Positive kernels for the spin-3/2 chain with Heisenberg couplings (2/3)^(r − 1)

Each site n ∈ ℤ has a spin Sₙ of length 3/2 (ħ = 1), and

H = Σₙ Σᵣ J(r) Sₙ·Sₙ₊ᵣ,

with J(r) = (2/3)^(r − 1) for every r ≥ 1. Bound the ground-state energy per site, e, with no cut-off on the range.

Bounds are rounded outwards (lower ones down, upper ones up), and each term of a lower bound, such as the self-energy, is rounded down. Gaps and percentages come from the printed numbers.

For a block of ℓ adjacent spins with total spin T, let Q(ℓ) = T² ≥ 0. Summed over positions, it holds each pair at distance r < ℓ with weight 2(ℓ − r), and each Sₙ² with weight ℓ. Since J = 1, 2/3, 4/9, 8/27, 16/81, 32/243, … is convex, the numbers a(ℓ) = [J(ℓ − 1) − 2J(ℓ) + J(ℓ + 1)]/2 are positive: a(4) = 2/81, a(5) = 4/243, a(6) = 8/729, a(7) = 16/2187, …. Per site, the sum of a(ℓ)Q(ℓ) over ℓ ≥ 4 is ½G(0) Sₙ² + Σᵣ G(r) Sₙ·Sₙ₊ᵣ, where G equals J for r ≥ 3 and continues inwards along a straight line, G(2) = 16/27, G(1) = 20/27 and G(0) = 8/9. G is called a positive kernel because this operator is nonnegative. Odd blocks have half-integer spin and Q ≥ 3/4, so it is even at least (3/4)[a(5) + a(7) + …] ≥ 0.0222.

Taking that operator out of H leaves J − G = 7/27 at r = 1 and 2/27 at r = 2, and the self-energy −(4/9) Sₙ² = −5/3. Apart from that constant, this is the sum of the translates of

K = (7/54) (S₁·S₂ + S₂·S₃) + (2/27) S₁·S₃,

and so at least K's lowest level per site. The sectors of K begin at −23/36 ≈ −0.6389 for total spin ½ (2 multiplets), −11/18 ≈ −0.611 for 3/2 (4), −31/108 ≈ −0.287 for 5/2 (3), 1/6 for 7/2 (2) and 0.75 for 9/2 (1). So e ≥ −0.6389 − 1.6667 + 0.0222 = −2.2834.

A matrix-product state of bond dimension 24, with blocks of over 49 spins bounded piecewise by Cauchy–Schwarz, gives e ≤ −2.072. It has ⟨Q(4)⟩ = 2.45, ⟨Q(5)⟩ = 2.98, ⟨Q(6)⟩ = 2.61, ⟨Q(7)⟩ = 2.94 and ⟨Q(12)⟩ = 2.79. Its Σ a(ℓ)[⟨Q(ℓ)⟩ − min Q(ℓ)] over 4 ≤ ℓ ≤ 49 is 0.178, which is 84% of the gap from −2.072 down to −2.2834.

Using only blocks with ℓ ≥ 6 gives G(0), …, G(4) ≈ 0.52675, 0.4609, 0.3951, 0.3292, 0.2634, so J − G ≈ 0.5391, 0.2716, 0.1152, 0.0329. Sharing each remaining term unevenly among its copies on five spins gives

K = 0.1 S₁·S₂ + 0.17 S₂·S₃ + 0.1691 S₃·S₄ + 0.1 S₄·S₅ + 0.08 S₁·S₃ + 0.1116 S₂·S₄ + 0.08 S₃·S₅ + 0.0576 S₁·S₄ + 0.0576 S₂·S₅ + 0.0329 S₁·S₅.

The lowest sectors of K begin at −1.1973 for total spin ½, −1.185 for 3/2, −0.979 for 5/2 and −0.695 for 7/2. So e ≥ −1.1973 − 0.9877 (self-energy) + 0.0098 (odd blocks) − 0.0003 (rounding of the couplings) = −2.1755.

Below, couplings that fit in a cluster are bounded by minimizing over density matrices with equal left and right marginals. The longer ones are each set to their least value, −3.75 J(r), or absorbed in a kernel that equals J at those distances. It is the straight line, or an optimized one that may hold any squares of weighted sums of 25 adjacent spins and reweight the odd blocks. A gap is the distance to −2.072 as a fraction of |e| ≈ 2.072.

spins | ΣJ beyond the cluster | bond by bond | gap | straight line | gap | optimized | gap | its time
3 | 1.3 | −8.084 | 290% | −2.2834 | 10% | −2.147 | 3.6% | 0.2 s
4 | 0.89 | −6.167 | 198% | −2.256 | 8.9% | −2.147 | 3.6% | 0.3 s
5 | 0.59 | −4.698 | 127% | −2.175 | 5.0% | −2.111 | 1.9% | 0.5 s
6 | 0.40 | −3.901 | 88% | −2.163 | 4.4% | −2.111 | 1.9% | 7 s

Altogether −2.111 ≤ e ≤ −2.072. The lower bound comes from the table's optimized entry for five spins, by a separate certificate that is not printed. On six spins the optimized kernel leaves a gap of 0.039, 47 times smaller than the 1.829 from bounding far bonds one by one. The kernels there, and the uncertified means of Sₙ·Sₙ₊ᵣ, are:

r | J | straight-line G | optimized G | mean with the optimized G | in the trial state
0 | – | 0.40 | 0.47 | – | –
1 | 1.0 | 0.35 | 0.45 | −2.857 | −2.745
2 | 0.67 | 0.31 | 0.40 | 1.750 | 1.419
3 | 0.44 | 0.26 | 0.34 | −1.535 | −0.881
4 | 0.30 | 0.22 | 0.26 | 1.750 | 0.597
5 | 0.20 | 0.18 | 0.19 | −2.857 | −0.449